Diamagnetism and the Landau bound combined

(a) A particle in the plane has H = Π² + V, where Π = p − A and ħ = 2m = 1. The field curl A is B = 3r² + 2, and V = 4r². Enclose its lowest energy E₀ over all angular momenta.
(b) As in (a), with B = 3r² + 4.
(c) As in (a), with B = 3r² + 6.

Bounds are rounded outwards (lower ones down, upper ones up). Gaps and percentages come from the rounded numbers as printed.

(a) As [Π₁, Π₂] = iB, Π² − B is a square. By the diamagnetic inequality also Π² ≥ div W − W² for any radial field W, with div W = W′ + W/r. Mixing them in shares θ and 1 − θ gives H ≥ U = V + θB + (1 − θ)(div W − W²).

θ = 1 has U = 7r² + 2, and so E₀ ≥ 2.

θ = 0 with W = 2r has
  U = 4r² + (4 − 4r²) = 4
so E₀ ≥ 4.

θ = 1/3 with W = 27r/10 has
  U = 4r² + (1/3)(3r² + 2) + (2/3)(27/5 − 729r²/100) = 7r²/50 + 64/15
  U − 64/15 = 7r²/50 ≥ 0
so E₀ ≥ 64/15 > 4.266.

Upper bound. Take A azimuthal, of size 3r³/4 + r. Radial states see the potential 9r⁶/16 + 3r⁴/2 + 5r². The state ψ = e^(−ar²/2) has ⟨rⁿ⁺²⟩/⟨rⁿ⟩ = (n + 2)/(2a), and kinetic energy a. So ⟨H⟩ = a + 27/(8a³) + 3/a² + 5/a, which has a minimum near a = 2.88, and a = 3 gives E₀ ≤ 3 + 1/8 + 1/3 + 5/3 = 41/8 = 5.125.

So 4.266 ≤ E₀ ≤ 5.125, a gap of 23% of ⟨Π²⟩ (3.69). Numerically (uncertified) E₀ ≈ 5.0990. On the same scale the lower bounds 2.000, 4.000 and 4.266 miss it by 84%, 30% and 23%, and the upper by 0.70%.

(b) θ = 1 has U = 7r² + 4, and so E₀ ≥ 4.

θ = 0 with W = 2r has
  U = 4r² + (4 − 4r²) = 4
so E₀ ≥ 4.

θ = 3/4 with W = 5r has
  U = 4r² + (3/4)(3r² + 4) + (1/4)(10 − 25r²) = 11/2
so E₀ ≥ 11/2 = 5.5.

Upper bound. Take A azimuthal, of size 3r³/4 + 2r. Radial states see the potential 9r⁶/16 + 3r⁴ + 8r². The state ψ = e^(−ar²/2) has ⟨rⁿ⁺²⟩/⟨rⁿ⟩ = (n + 2)/(2a), and kinetic energy a. So ⟨H⟩ = a + 27/(8a³) + 6/a² + 8/a, which has a minimum near a = 3.50, and a = 7/2 gives E₀ ≤ 7/2 + 27/343 + 24/49 + 16/7 = 4359/686 < 6.355.

So 5.500 ≤ E₀ ≤ 6.355, a gap of 16% of ⟨Π²⟩ (5.19). Numerically (uncertified) E₀ ≈ 6.3391. On the same scale the lower bounds 4.000, 4.000 and 5.500 miss it by 45%, 45% and 16%, and the upper by 0.31%.

(c) θ = 1 has U = 7r² + 6, and so E₀ ≥ 6.

θ = 0 with W = 2r has
  U = 4r² + (4 − 4r²) = 4
so E₀ ≥ 4.

θ = 9/10 with W = 8r has
  U = 4r² + (9/10)(3r² + 6) + (1/10)(16 − 64r²) = 3r²/10 + 7
  U − 7 = 3r²/10 ≥ 0
so E₀ ≥ 7.

Upper bound. Take A azimuthal, of size 3r³/4 + 3r. Radial states see the potential 9r⁶/16 + 9r⁴/2 + 13r². The state ψ = e^(−ar²/2) has ⟨rⁿ⁺²⟩/⟨rⁿ⟩ = (n + 2)/(2a), and kinetic energy a. So ⟨H⟩ = a + 27/(8a³) + 9/a² + 13/a, which has a minimum near a = 4.22, and a = 4 gives E₀ ≤ 4 + 27/512 + 9/16 + 13/4 = 4027/512 < 7.866.

So 7.000 ≤ E₀ ≤ 7.866, a gap of 13% of ⟨Π²⟩ (6.89). Numerically (uncertified) E₀ ≈ 7.8406. On the same scale the lower bounds 6.000, 4.000 and 7.000 miss it by 27%, 56% and 12%, and the upper by 0.37%.